Closed-form bounds for a C₂₄H₁₆ hydrocarbon with five hexagons in the Hubbard model

The molecule is C₂₄H₁₆, with the SMILES C=C1C=CC2=C3C(=CC4=CC(C5=CC=CC=C5)=CC=C42)C=CC=C13. Its 24 carbons, numbered in that order, have one π orbital each, and the 28 bonds are 1–2–…–17, 18–19–20, 21–22–23–24, 2–24, 5–20, 6–24, 7–21, 9–20, 11–18 and 12–17. The Hamiltonian is H = −t Σ hᵢⱼ + U Σ nᵢ↑nᵢ↓, where hᵢⱼ = Σσ (c†ᵢσ cⱼσ + h.c.) hops along a bond. Here t = 1 and U = 1, so energies are in units of t.

We bracket E₀, the lowest energy of this finite lattice model with 24 π electrons, from the bond graph and its spectrum. Working figures are rounded, while bounds come from interval arithmetic.

Bounds are rounded outwards (lower ones down, upper ones up), and working figures to the nearest. Gaps and percentages come from the printed bounds, and a percentage after “at least” is rounded down.

The graph is bipartite, with the 12 atoms 1, 3, 5, 7, 9, 11, 13, 15, 17, 19, 22 and 24 on one sublattice and 12 on the other, so by Lieb's theorem the ground state has spin 0. Its adjacency matrix A has no zero eigenvalues, and the eigenvalues are ±x, where y = x² solves y¹² − 28y¹¹ + 337y¹⁰ − … + 64 = 0. So x = 2.5486, 2.2694, 2.0075, 1.8039, 1.6017, 1.3024, 1.1987, 1 (twice), 0.9141, 0.6909 and 0.2418. Dropping the repulsion gives E₀ ≥ −2Σx ≥ −33.159.

At half filling the repulsion equals 0.5Σ(nᵢ − 1)². Give each atom all of its repulsion and half of each hop. Its d neighbours act as one orbital with hopping √d/2, so that star's lowest energy is 0.25 − √(0.0625 + d). With one of degree 1, 14 of degree 2 and nine of degree 3, E₀ ≥ −0.7808 − 14×1.1862 − 9×1.5000 = −30.8876.

Langer and Mattis's bound splits H − 6 by spin, into two copies of Tσ + 0.25Σsᵢ(nᵢσ − ½), where Tσ is one spin's hopping and sᵢ = 2nᵢ,−σ − 1 = ±1 is conserved. With s the diagonal matrix of those signs, each is at least −½tr√(A² + 0.0625 − 0.25(As + sA)). Changing sign on one sublattice reverses only the last term, so by concavity it can be dropped:
E₀ ≥ 6 − tr√(A² + 0.0625) ≈ 6 − 2(2.5608 + 2.2831 + 2.0230 + 1.8211 + 1.6211 + 1.3262 + 1.2245 + 2×1.0308 + 0.9477 + 0.7347 + 0.3478) = −27.9032, and the certified bound is E₀ ≥ −27.904.

Counting closed walks avoids the eigenvalues. From tr A² = 56, Jensen's inequality gives E₀ ≥ 6 − 24√(7/3 + 0.0625) ≥ −31.149. The graph has 28 bonds, 41 two-bond paths, 60 three-bond paths, nine three-armed stars and five 6-cycles, so tr A⁴ = 2×28 + 4×41 = 220 and tr A⁶ = 2×28 + 12×41 + 6×60 + 12×9 + 12×5 = 1076. The Gauss rule with these moments of y = x² has nodes at the roots of 134y² − 844y + 741, 1.0545 and 5.2440, with weights 16.6741 and 7.3259. It can only overestimate √(y + 0.0625), whose fourth derivative is negative, so E₀ ≥ −28.499, which recovers 82% of the 3.245 that Jensen lost.

From above, the free determinant has double occupancy 1/4 on each atom, so E₀ ≤ 6 − 2Σx ≤ −27.158.

The free determinant Φ can also be mixed with Σ(nᵢ↑ − ½)(nᵢ↓ − ½)Φ. Φ's bond orders pᵢⱼ = (sign A)ᵢⱼ run from 0.373 on 11–12 to 0.784 on 3–4. Before rounding, they have Σp⁴ = 4.158 over all pairs and Σp³ = 6.309 over bonds. By Wick's theorem the new state has norm² v = (24 + 2×4.158)/16 = 2.020, and lies (33.158 + 2×6.309)/(4v) = 5.665 above Φ. This two-state mixture has about −27.158 + 2.8325 − √(2.8325² + v), and gives E₀ ≤ −27.494.

With the two-state mixture, −27.904 ≤ E₀ ≤ −27.494, a gap of 1.5% of that state's binding energy from separate atoms. A matrix-product state of bond dimension 200 reaches −27.530, so at least 8% of that gap is on the upper side. The ground state is also a trial state at any other U′, with energy E₀ + (U′ − 1)D, where D = Σ⟨nᵢ↑nᵢ↓⟩. Langer and Mattis's bound is −33.159 at U′ = 0 and −23.840 at U′ = 2, so (−23.840 + 27.530)/1 ≤ D ≤ (−27.530 + 33.159)/1. The mean double occupancy D/24 therefore lies between 0.153 and 0.235.